28 particles with the Gaussian core exp(−4r²) in a periodic 2D cell

28 identical classical particles lie in a periodic cell of area 28, which is a 60° rhombus. They and their images interact by v(r) = exp(−4r²). Enclose e₀, the least value of the energy per particle e.

Bounds, including the one on the difference from the infinite crystal, are rounded outwards (lower ones down, upper ones up). Gaps come from the printed bounds.

The edges are 5.686, 5.686, and the wave exp(2πik·x) with indices (n₁ n₂) has k² = q/24.249, where q = n₁² + n₂² − n₁n₂. Take Ewald's split v = s + w with s = v and w = 0, as this Gaussian is narrow, and let a hat denote the Fourier transform. Then e = b + ½ Σ s(r) + ½ Σ m ŵ(k). The first sum is over a particle's partners and images, averaged over particles, and the second over k ≠ 0, with m = |Σ exp(2πik·x)|²/784. The constant is b = [ŵ(0) − w(0)]/2 = 0. Both sums are nonnegative, so e₀ ≥ 0.

A Bravais lattice fits if its reciprocal basis has integer indices with determinant ±28. The best found are:
basis | q | first three r (partners) | ½ Σ s | e, at most
(2 6) (6 4) | 28, 28 | 1.075 (6), 1.861 (6), 2.149 (6) | 0.029596724004 | 0.029596725
(1 5) (6 2) | 21, 28 | 0.931 (2), 1.075 (2), 1.422 (4) | 0.0418 | 0.0418
(5 2) (1 6) | 19, 31 | 0.885 (2), 1.131 (2), 1.407 (2) | 0.05011 | 0.0502
(4 0) (5 7) | 16, 39 | 0.812 (2), 1.268 (2), 1.332 (2) | 0.0739 | 0.0739
None of 304 numerical descents beats the first.

Following Delsarte and Yudin, move a function g(x) = Σ g_k cos(2πk·x)/28 from the first sum to the second. Both stay nonnegative if g lies below s summed over images and g_k ≥ −ŵ(k), and the bound rises by [g₀ − g(0)]/2. Linear programs find g, and Taylor bounds on boxes prove the inequality. Gaps are relative to the 0.0296 between b and the upper bound. The relaxed (dual) optimum can give an unused wave an impossible m ≤ −0.002, and the first with k² < 5.5 is named.
q up to | waves | lower bound | gap | violated | seconds
7 | 30 | 0.0068 | 77% | m(3 3) = −0.41 | 0.2
16 | 60 | 0.02645 | 11% | m(5 3) = −0.20 | 0.2
27 | 96 | 0.029046 | 1.9% | m(6 6) = −0.12 | 0.2
52 | 198 | 0.029464 | 0.45% | m(8 7) = −0.15 | 0.3
81 | 300 | 0.029596674 | 0.00017% | – | 0.4 (second of two passes)
So 0.029596674 ≤ e₀ ≤ 0.029596725. The smallest gaps also reflect the solver's tolerance, which tightens from row to row.

Some waves of the best certificate, with m averaged over those related by symmetry (uncertified; 0 means zero within the solvers' tolerance):
indices | number | q | k | g_k | m, relaxed | m, trial
(1 1) | 6 | 1 | 0.203 | 0.246 | 0 | 0
(2 1) | 6 | 3 | 0.352 | 0.183 | 0 | 0
(2 2) | 6 | 4 | 0.406 | 0.157 | 0 | 0
(3 2) | 12 | 7 | 0.537 | 0.0962 | 0 | 0
(3 3) | 6 | 9 | 0.609 | 0.0669 | 0 | 0
(4 2) | 6 | 12 | 0.703 | 0.0381 | 0 | 0
(4 3) | 12 | 13 | 0.732 | 0.0301 | 0 | 0
(4 4) | 6 | 16 | 0.812 | 0.0141 | 0 | 0
(5 3) | 12 | 19 | 0.885 | 0.00681 | 0 | 0
(5 4) | 12 | 21 | 0.931 | 0.0027 | 0 | 0
(5 5) | 6 | 25 | 1.015 | 7.0×10⁻⁷ | 0 | 0
(6 3) | 6 | 27 | 1.055 | 1.7×10⁻⁷ | 0 | 0
(6 4) | 12 | 28 | 1.075 | 0 | 0.50 | 0.50
(6 5) | 12 | 31 | 1.131 | 3.0×10⁻⁷ | 0 | 0
(6 6) | 6 | 36 | 1.218 | 0.00096 | 0 | 0
(7 4) | 12 | 37 | 1.235 | 4.3×10⁻⁶ | 0 | 0
(7 5) | 12 | 39 | 1.268 | 0.00085 | 0 | 0

The infinite triangular crystal has e = 0.029596724004. The trial matches that, and nothing in this cell is more than 5.1×10⁻⁸ lower.